Ground-state energy of a 3:1:1 mixture of point ions with Z = 1, 6 and 12 in 2 dimensions

Classical point ions of the species P, Q and R, with charges Z = 1, 6 and 12, fill a plane in the proportions 3:1:1. The pair energy is Z_i Z_j/r. A rigid background of charge density −1 neutralizes them, so a formula unit takes the area 21. Bound E₀, the infimum of the energy per formula unit P₃QR over all periodic arrangements, with any cell.

Bounds are rounded outwards (lower ones down, upper ones up). Gaps and other differences come from the printed bounds.

Write 1/r = ∫ exp(−τr²) dτ/√(πτ). Each Gaussian is nonnegative and so is its transform, so it contributes at least the larger of 0 and ½[21π/τ − 183], from the mean density and ΣZ² = 183, before the background removes the first term. They cross at τ = (7/61)π. Integrating gives Onsager's smearing bound, E₀ ≥ −2 × 183 × √(7/61) ≥ −123.99.

Neutral crystals can coexist as thick slabs, and their energies add. The table gives Ewald energies per particle. It has the pure crystals and the best compounds tried (overall or for this composition), whose free parameters are tuned within a range.
formula | structure type | if unmixed | change | value, at most
P | triangular | – | – | −1.96051
Q | triangular | – | – | −28.81357
R | triangular | – | – | −81.49711
P₂Q | double rows (b/a = 2.41) | −10.91153 | −0.083 | −10.99491
P₂R | centred honeycomb | −28.47271 | −0.22 | −28.69630
P₂R | double rows (b/a = 2) | −28.47271 | −0.22 | −28.69598
P₄Q | squares in squares | −7.33112 | −0.067 | −7.39786
P₄R | squares in squares | −17.86783 | −0.22 | −18.08589
P₆Q | triangles in triangles | −5.79666 | −0.052 | −5.84901
P₆R | triangles in triangles | −13.32288 | −0.23 | −13.54976
The lowest combination with the right composition is Q + (3/4) P₂R + (1/4) P₆R, with E ≤ −117.092. Here P₂R is p6mm with a = 4.021, R at (0, 0), P at (1/3, 2/3). Here P₆R is p6mm with a = 4.559, R at (0, 0), P at (0.422, 0.844).

More generally, replace each pair energy by a smooth h_ij(r) that is no larger. If the matrix of Fourier transforms ĥ_ij(k) is positive semidefinite, the sum of h over all pairs and self-pairs is a sum of squares over k, so keeping k = 0 alone gives E₀ ≥ [Σ n_i n_j ∫(h_ij − v_ij)/21 − Σ n_i h_ii(0)]/2, where n = 3, 1, 1 and v_ij is the true pair energy. A semidefinite program takes h_ij as a Gaussian-smoothed pair energy plus a polynomial in r² times a Gaussian, and interval arithmetic verifies it. Its dual is the relaxed optimum, a set of neighbour shells (uncertified, and counted only above 0.02 neighbours) that no crystal need have. The table has the nearest shell of the pairs with R. Gaps are relative to the size of the upper bound.
method | R around P | R around Q | R around R | lower bound | gap | seconds (per Gaussian width)
Gaussians | – | – | – | −123.99 | 5.9% | –
degree 3 | 2.84 at 2.50 | – | – | −117.635 | 0.46% | 1.3
degree 7 | 2.08 at 2.39 | 3.83 at 3.24 | 1.43 at 3.98 | −117.272 | 0.15% | 2.3
degree 15 | 2.1 at 2.38 | 3.68 at 3.20 | 0.21 at 3.82 | −117.251 | 0.14% | 3.9
degree 25 | 2.1 at 2.38 | 3.65 at 3.20 | 0.23 at 3.82 | −117.250 | 0.13% | 9.2
So −117.250 ≤ E₀ ≤ −117.092. For comparison, Q has 6 Q around Q at 2.63; P₂R has 3 P around P at 2.32, 3 R around P at 2.32 and 6 R around R at 4.02; P₆R has 2 P around P at 1.21, 2 R around P at 2.36 and 6 R around R at 4.56.

Do the species mix? For one species with Z = 1 at density 1, the same method proves an energy ε of at least −1.9605158 per particle. By scaling, a fully separated state, whatever its crystals, has E ≥ Σ n Z^(3/2) ε ≥ −116.193, and the pure crystals above give E ≤ −116.192. The combination above is lower, so mixing saves between 0.899 and 1.058 per formula unit.